Two-electron density-matrix bounds for nitrosamine (H₂NNO), (8e, 7o)

The model geometry is planar Cs, with these bond lengths in Å: N1–N2 1.32; N2–O 1.20; N1–H1 1.02; N1–H2 1.01. Angles: O–N2–N1 115°, H1–N1–N2 120°, H2–N1–N2 118°. Dihedral: H1–N1–N2–O 0°. H is the Coulomb Hamiltonian of 8 electrons in the 7 natural orbitals of a ¹A′ CASSCF/cc-pVDZ solution, with 8 inner orbitals (8 a′) kept full. This finite model is defined by its integrals in double precision, and its lower bounds say nothing about the continuum.

Orbitals (Cs labels; main atomic weights):
1 (a″): π(N1–N2); N1 2p 83%, N2 2p 16%
2 (a′): σ(N1–H2); N1 2p 46%, H2 1s 35%
3 (a′): σ(N2–O); O 2p 54%, N2 2p 38%
4 (a″): π(N2–O); O 2p 66%, N2 2p 29%
5 (a″): π*(N1–N2, N2–O); N2 2p 54%, O 2p 33%
6 (a′): σ*(N2–O); N2 2p 33%, O 2p 33%, N2 2s 16%
7 (a′): σ*(N1–H2); H2 1s 58%, N1 2p 23%

The determinant Φ with occupations |2222000⟩ lies at −184.8431 hartree. E is H's lowest singlet eigenvalue, in millihartree (mEh) from there, and −E will be called the correlation energy. How closely does each positivity condition bound E, and what does it forbid?

Energy bounds are rounded outwards (lower ones down, upper ones up). The gaps and percentages that follow come from the printed numbers, and are rounded down where marked ≥.

⟨H⟩ is linear in the one- and two-electron density matrices (the moments), so its minimum under conditions that every state obeys is a lower bound, here certified in interval arithmetic. The minimizing moments are called the optimum. With annihilators a, occupations n = a†a and their total N, ⟨B†B⟩ ≥ 0 for any linear combination B of monomials aa (D), a†a† (Q) or a†a (G). For aaa (T1) or a†aa (T2), the three-electron terms cancel in ⟨B†B + BB†⟩ ≥ 0. The moments are spin-invariant, and obey the sum rules ⟨X(N − 8)⟩ = ⟨XS_z⟩ = 0 for X = 1 or a†a. So the 8 electrons form 10 singlet and 18 triplet pairs, and the 6 holes 6 and 9. The 353 distinct moments fill blocks of these sizes.
operators | A′ | A″
D, Q, spin 0 | 16 | 12
D, Q, spin 1 | 9 | 12
G, spin 0 | 25 | 24
G, spin 1 | 25 | 24
T1, spin 1/2 | 56 | 56
T1, spin 3/2 | 16 | 19
T2, spin 1/2 | 172 | 171
T2, spin 3/2 | 72 | 75

H couples Φ by V = 187 mEh to a function with occupations |2220200⟩ that lies Δ = 874 above it, so those two alone reach about Δ/2 − √(V² + Δ²/4) = −38. Full CI (254 ¹A′ functions) gives a state Ψ with the leading weights |2222000⟩ 0.942, |2220200⟩ 0.027, |2211110⟩ 0.013, |2022002⟩ 0.0068, |2202020⟩ 0.0052, |0222200⟩ 0.0015 and occupations 1.995, 1.983, 1.974, 1.930, 0.074, 0.026, 0.018. Ψ proves E ≤ −107.068 and is numerically exact, so a lower bound's gap to that is its own slack. Among cheaper upper bounds, CISD (49 functions) gives −102.7, CISDT (131 functions) gives −103.5 and CISDTQ (218 functions) gives −107.029.

In the ladder, Pauli caps each spin orbital at one electron. An eigenvalue is the least value of a condition's mean square over B with coefficients of norm 1, and the last column has those below −10⁻⁵ of the next two conditions, at each optimum.
conditions | E ≥ | gap | gap over −E | seconds | eigenvalues
D | −6683 | 6575.932 | 6142% | 0.08 | Q −3.0, G −12
D+Pauli | −4736 | 4628.932 | 4323% | 0.1 | Q −1.0, G −6.0
DQ | −364 | 256.932 | 240% | 0.1 | G −0.80, T1 −0.21
DG | −120.36 | 13.292 | 12% | 0.2 | Q −0.034, T1 −0.031
DQG | −113.15 | 6.082 | 5.7% | 0.3 | T1 −0.0051, T2 −0.0064
DQG+T1 | −108.899 | 1.831 | 1.7% | 0.6 | T2 −0.0019
DQG+T2 | −107.327 | 0.259 | 0.24% | 3.0 | T1 −0.00002
DQG+T1+T2 | −107.323 | 0.255 | 0.24% | 3.7 | –

D alone lets orbital 2 [σ(N1–H2)] hold 3.84 electrons, and Pauli closes 30% of the D gap.

The D+Pauli optimum violates Q, for example on orbitals 1 [π(N1–N2)] and 2 [σ(N1–H2)]. For B = a†₁↑a†₂↑, B†B = (1−n₁↑)(1−n₂↑) = 1 − n₁↑ − n₂↑ + n₁↑n₂↑ has the rounded mean 0.000 in Ψ, but −0.890 in that optimum. In all, Q closes 94% of the D+Pauli gap. Imposing this inequality alone gives E ≥ −4197, or 12% of the gain from Q. All of Q on these 2 orbitals gives E ≥ −3752, or 23% of that gain.

The DQ optimum violates G, for example on orbitals 2 [σ(N1–H2)], 3 [σ(N2–O)], 6 [σ*(N2–O)] and 7 [σ*(N1–H2)]. Take B₁ = a†₂↑a₃↓ and B₂ = a†₇↑a₆↓.
rounded mean of | Ψ | DQ
B₁†B₁ = (1−n₂↑)n₃↓ = n₃↓ − n₂↑n₃↓ | 0.008 | −0.014
B₂†B₂ = n₆↓(1−n₇↑) = n₆↓ − n₆↓n₇↑ | 0.013 | −0.018
B₁†B₂ = a†₃↓a₂↑a†₇↑a₆↓ = a†₃↓a†₇↑a₆↓a₂↑ | 0.001 | −0.044
The last column's −0.018 for B₂ is already impossible, and the cross term makes it worse. For B = B₁ + B₂, ⟨B†B⟩ = −0.014 − 0.018 − 2×0.044 = −0.120, against 0.023 in Ψ. In all, G closes 98% of the DQ gap. Imposing this 2×2 block alone gives E ≥ −362, or 0.8% of the gain from G. All of G on these 4 orbitals gives E ≥ −340, or 9.6% of that gain.

The DG optimum violates Q, for example on orbitals 1 [π(N1–N2)] and 5 [π*(N1–N2, N2–O)]. Take B₁ = a†₅↑a†₅↓ and B₂ = a†₁↑a†₁↓.
rounded mean of | Ψ | DG
B₁†B₁ = (1−n₅↑)(1−n₅↓) = 1 − n₅↑ − n₅↓ + n₅↑n₅↓ | 0.955 | 0.942
B₂†B₂ = (1−n₁↑)(1−n₁↓) = 1 − n₁↑ − n₁↓ + n₁↑n₁↓ | 0.002 | 0.000
B₁†B₂ = a₅↓a₅↑a†₁↑a†₁↓ = a†₁↑a†₁↓a₅↓a₅↑ | −0.039 | −0.097
In the last column B₂ has a mean square of about zero, which by Cauchy–Schwarz leaves no room for such a cross term. For B = B₁ + 7B₂, ⟨B†B⟩ = 0.942 + 49×0.000 − 14×0.097 = −0.416, against 0.507 in Ψ. In all, Q closes 54% of the DG gap. Imposing this 2×2 block alone gives E ≥ −119.30, or 15% of the gain from Q. All of Q on these 2 orbitals gives E ≥ −118.51, or 26% of that gain.

The DQG optimum violates T1, for example on orbitals 3 [σ(N2–O)], 4 [π(N2–O)], 5 [π*(N1–N2, N2–O)] and 6 [σ*(N2–O)]. Take B₁ = a₅↓a₅↑a₃↑ and B₂ = a₆↑a₅↑a₄↓ (braces are anticommutators).
rounded mean of | Ψ | DQG
{B₁†, B₁} = n₃↑n₅↑n₅↓ + (1−n₃↑)(1−n₅↑)(1−n₅↓) = 1 − n₃↑ − n₅↑ − n₅↓ + n₃↑n₅↑ + n₃↑n₅↓ + n₅↑n₅↓ | 0.0346 | 0.0369
{B₂†, B₂} = n₄↓n₅↑n₆↑ + (1−n₄↓)(1−n₅↑)(1−n₆↑) | 0.0043 | 0.0025
{B₁†, B₂} = [n₅↑ + (1−n₅↑)]a†₃↑a†₅↓a₆↑a₄↓ = a†₃↑a†₅↓a₆↑a₄↓ | −0.0108 | −0.0119
In the last column the cross term's size exceeds the Cauchy–Schwarz limit √(0.0369×0.0025) = 0.0096. For B = B₁ + 3B₂, ⟨B†B + BB†⟩ = 0.0369 + 9×0.0025 − 6×0.0119 = −0.0120, against 0.0085 in Ψ. In all, T1 closes 70% of the DQG gap. Imposing this 2×2 block alone gives E ≥ −113.03, or 2.8% of the gain from T1. All of T1 on these 4 orbitals gives E ≥ −112.63, or 12% of that gain.

The DQG optimum violates T2, for example on orbitals 3 [σ(N2–O)], 4 [π(N2–O)], 5 [π*(N1–N2, N2–O)] and 6 [σ*(N2–O)]. Take B₁ = a†₃↓a₆↑a₄↑ and B₂ = a†₆↓a₆↑a₅↑.
rounded mean of | Ψ | DQG
{B₁†, B₁} = (1−n₃↓)n₄↑n₆↑ + n₃↓(1−n₄↑)(1−n₆↑) = n₃↓ − n₃↓n₄↑ − n₃↓n₆↑ + n₄↑n₆↑ | 0.0327 | 0.0339
{B₂†, B₂} = n₅↑n₆↑(1−n₆↓) + (1−n₅↑)(1−n₆↑)n₆↓ | 0.0044 | 0.0028
{B₁†, B₂} = [n₆↑ + (1−n₆↑)]a†₄↑a†₆↓a₅↑a₃↓ = a†₄↑a†₆↓a₅↑a₃↓ | −0.0108 | −0.0119
In the last column the cross term's size exceeds the Cauchy–Schwarz limit √(0.0339×0.0028) = 0.0097. For B = B₁ + 3B₂, ⟨B†B + BB†⟩ = 0.0339 + 9×0.0028 − 6×0.0119 = −0.0123, against 0.0075 in Ψ. In all, T2 closes 96% of the DQG gap. Imposing this 2×2 block alone gives E ≥ −113.06, or 1.5% of the gain from T2. All of T2 on these 4 orbitals gives E ≥ −112.24, or 16% of that gain.

The DQG+T1 optimum violates T2, for example on orbitals 2 [σ(N1–H2)], 5 [π*(N1–N2, N2–O)] and 7 [σ*(N1–H2)]. Take B₁ = a†₅↓a₇↑a₂↓ and B₂ = a†₅↑a₇↑a₂↑.
rounded mean of | Ψ | DQG+T1
{B₁†, B₁} = n₂↓(1−n₅↓)n₇↑ + (1−n₂↓)n₅↓(1−n₇↑) = n₅↓ − n₂↓n₅↓ + n₂↓n₇↑ − n₅↓n₇↑ | 0.00090 | 0.00045
{B₂†, B₂} = n₂↑(1−n₅↑)n₇↑ + (1−n₂↑)n₅↑(1−n₇↑) | 0.00072 | 0.00034
{B₁†, B₂} = −[n₇↑ + (1−n₇↑)]a†₂↓a†₅↑a₅↓a₂↑ = −a†₂↓a†₅↑a₅↓a₂↑ | −0.00024 | −0.00044
In the last column the cross term's size exceeds the Cauchy–Schwarz limit √(0.00045×0.00034) = 0.00039. For B = B₁ + B₂, ⟨B†B + BB†⟩ = 0.00045 + 0.00034 − 2×0.00044 = −0.00009, against 0.00114 in Ψ. In all, T2 closes 86% of the DQG+T1 gap. Imposing this 2×2 block alone gains next to nothing. All of T2 on these 3 orbitals gains next to nothing.

The optima's moments, here and above, are uncertified. In this selection, n with no arrow counts both spins, and S is an orbital's spin.
rounded mean of | Ψ | DQG+T1+T2 | DQG+T1 | DQG | DQ
n₁ | 1.995 | 1.995 | 1.995 | 1.989 | 1.902
n₂ | 1.983 | 1.983 | 1.983 | 1.982 | 1.811
n₃ | 1.974 | 1.973 | 1.972 | 1.971 | 1.786
n₄ | 1.930 | 1.930 | 1.928 | 1.925 | 1.767
n₅ | 0.074 | 0.074 | 0.076 | 0.084 | 0.330
n₆ | 0.026 | 0.027 | 0.028 | 0.028 | 0.213
n₇ | 0.018 | 0.018 | 0.018 | 0.020 | 0.191
a†₅↑a†₅↓a₄↓a₄↑ | −0.162 | −0.162 | −0.164 | −0.168 | −0.312
a†₇↑a†₇↓a₂↓a₂↑ | −0.084 | −0.084 | −0.084 | −0.084 | −0.116
a†₆↑a†₆↓a₃↓a₃↑ | −0.074 | −0.076 | −0.075 | −0.080 | −0.183
S₃·S₆ | −0.009 | −0.009 | −0.010 | −0.010 | −0.006
S₄·S₅ | −0.009 | −0.009 | −0.009 | −0.008 | 0.008

So −107.323 ≤ E ≤ −107.068. CISD provably holds at least 102.7/113.15 ≥ 90.7% of the correlation energy by DQG, and 102.7/107.323 ≥ 95.6% by DQG+T1+T2.